How many s, p and d electrons does Xe⁴⁸⁺ have?

Xe⁴⁸⁺ (carbon-like xenon) has 6 electrons and a fixed nucleus, with H = Σᵢ(−½∇ᵢ² − 54/rᵢ) + W (continuum, nonrelativistic, atomic units), where W sums 1/rᵢⱼ over 15 pairs. Let n count the electrons with orbital angular momentum l. Bound ⟨n⟩ in an exact ground state, of energy E.

Bounds are rounded outwards (lower ones down, upper ones up). The gap and percentages come from the printed numbers.

The Hartree–Fock determinant 1s² 2s² 2p² ³P gives E ≤ −4200.9. So for any number t, a lower bound L on H + tn gives, in the ground state, t⟨n⟩ ≥ L − E ≥ L + 4200.9. Smearing the 6 electrons to Gaussians of width s lowers their repulsion, and their difference from a screening charge (charges q shaped like exp(−r²/a²)) has a positive Coulomb energy. Dropping that square gives Onsager's inequality W ≥ Σᵢu(rᵢ) − D, with u(r) = maxₛ[Σq erf(r/√(a² + s²))/r − 1/(√(2π)s)] and D = ΣΣqq′/√(π(a² + a′²)). That leaves independent electrons, whose lowest levels we add up. At t = 0, (q, a) = (1.49, 0.028), (1.91, 0.066), (2.59, 0.13) gives D ≤ 190.10 (the unrounded sum of self-energies near 31.6, 22.1, 20.6 and cross terms near 44.8, 32.7, 38.3). At a few radii, with one term for each Gaussian and the smeared electron's self-energy last, adding the terms as rounded:

r | best s | u(r) | screened charge 54 − ru
0.02 | 0.023 | 42.1 + 30.0 + 22.0 − 17.3 = 76.8 | 52.5
0.05 | 0.034 | 26.6 + 25.2 + 20.8 − 11.7 = 60.9 | 51.0
0.1 | 0.058 | 14.5 + 17.0 + 17.6 − 6.9 = 42.2 | 49.8
0.2 | 0.11 | 7.4 + 9.3 + 11.7 − 3.6 = 24.8 | 49.0

Lower bounds on the filled levels of −½∇² − 54/r + u are 1s² −1385.66, 2s² −322.98, 2p² −318.05, so E ≥ −4053.38 − 190.10 ≥ −4243.5. That gap, 42.6 or 1.0% of the upper bound's size, gets divided by t, so t can't be small, while a large t distorts the atom.

The term tn shifts every level of one l by t, so t > 0 bounds the count from below and t < 0 from above. Each time the screening is refitted and the levels are refilled. An l that the determinant leaves empty is only lowered. The table has the best t of a round series, and, if that gives information, a smaller and a larger one.

l | t | L | count
s | 500 | −3233.3 | ≥ 1.93
s | 1000 | −2233.3 | ≥ 1.96
s | 2000 | −2083.4 | ≥ 1.05
s | −70 | −4523.5 | ≤ 4.61
s | −150 | −4843.5 | ≤ 4.29
s | −300 | −5679.8 | ≤ 4.93
p | 70 | −4103.5 | ≥ 1.39
p | 150 | −3943.5 | ≥ 1.71
p | 300 | −3879.8 | ≥ 1.07
p | −500 | −6233.3 | ≤ 4.07
p | −1000 | −8233.3 | ≤ 4.04
p | −2000 | −14083.4 | ≤ 4.95
d | −70 | −4243.5 | ≤ 0.61
d | −150 | −4243.5 | ≤ 0.29
d | −300 | −4688.2 | ≤ 1.63

With the s levels raised by 1000, (q, a) = (1.36, 0.028), (2.15, 0.06), (2.47, 0.12) gives D ≤ 202.63 and, per electron, the lower bounds 1s² −382.35, 2p⁴ −316.47, so H + tn ≥ −2030.58 − 202.63 ≥ −2233.3. Compared with t = 0, the filling has 2 more in 2p, with 2 fewer in 2s. Hence the s count is ≥ (−2233.3 + 4200.9)/1000 ≥ 1.96.

With the s levels lowered by 150, (q, a) = (1.49, 0.028), (1.91, 0.066), (2.59, 0.13) gives D ≤ 190.10 and, per electron, the lower bounds 1s² −1535.66, 2s² −472.98, 2p² −318.05, so H + tn ≥ −4653.38 − 190.10 ≥ −4843.5. The filling is that of t = 0. Hence the s count is ≤ (−4843.5 + 4200.9)/(−150) ≤ 4.29.

With the p levels lowered by 1000, (q, a) = (1.36, 0.028), (2.15, 0.06), (2.47, 0.12) gives D ≤ 202.63 and, per electron, the lower bounds 1s² −1382.35, 2p⁴ −1316.47, so H + tn ≥ −8030.58 − 202.63 ≥ −8233.3. Compared with t = 0, the filling has 2 more in 2p, with 2 fewer in 2s. Hence the p count is ≤ (−8233.3 + 4200.9)/(−1000) ≤ 4.04.

Taking the best rows, and that each count lies between 0 and 6:

l | determinant | certified
s | 2 + 2 | 1.96 to 4.29
p | 2 | 1.71 to 4.04
d | 0 | 0.00 to 0.29

The lower bounds account for 3.67 of the 6 electrons, or 61%. The table shows a positive mean count for s and p, and leaves that open for d.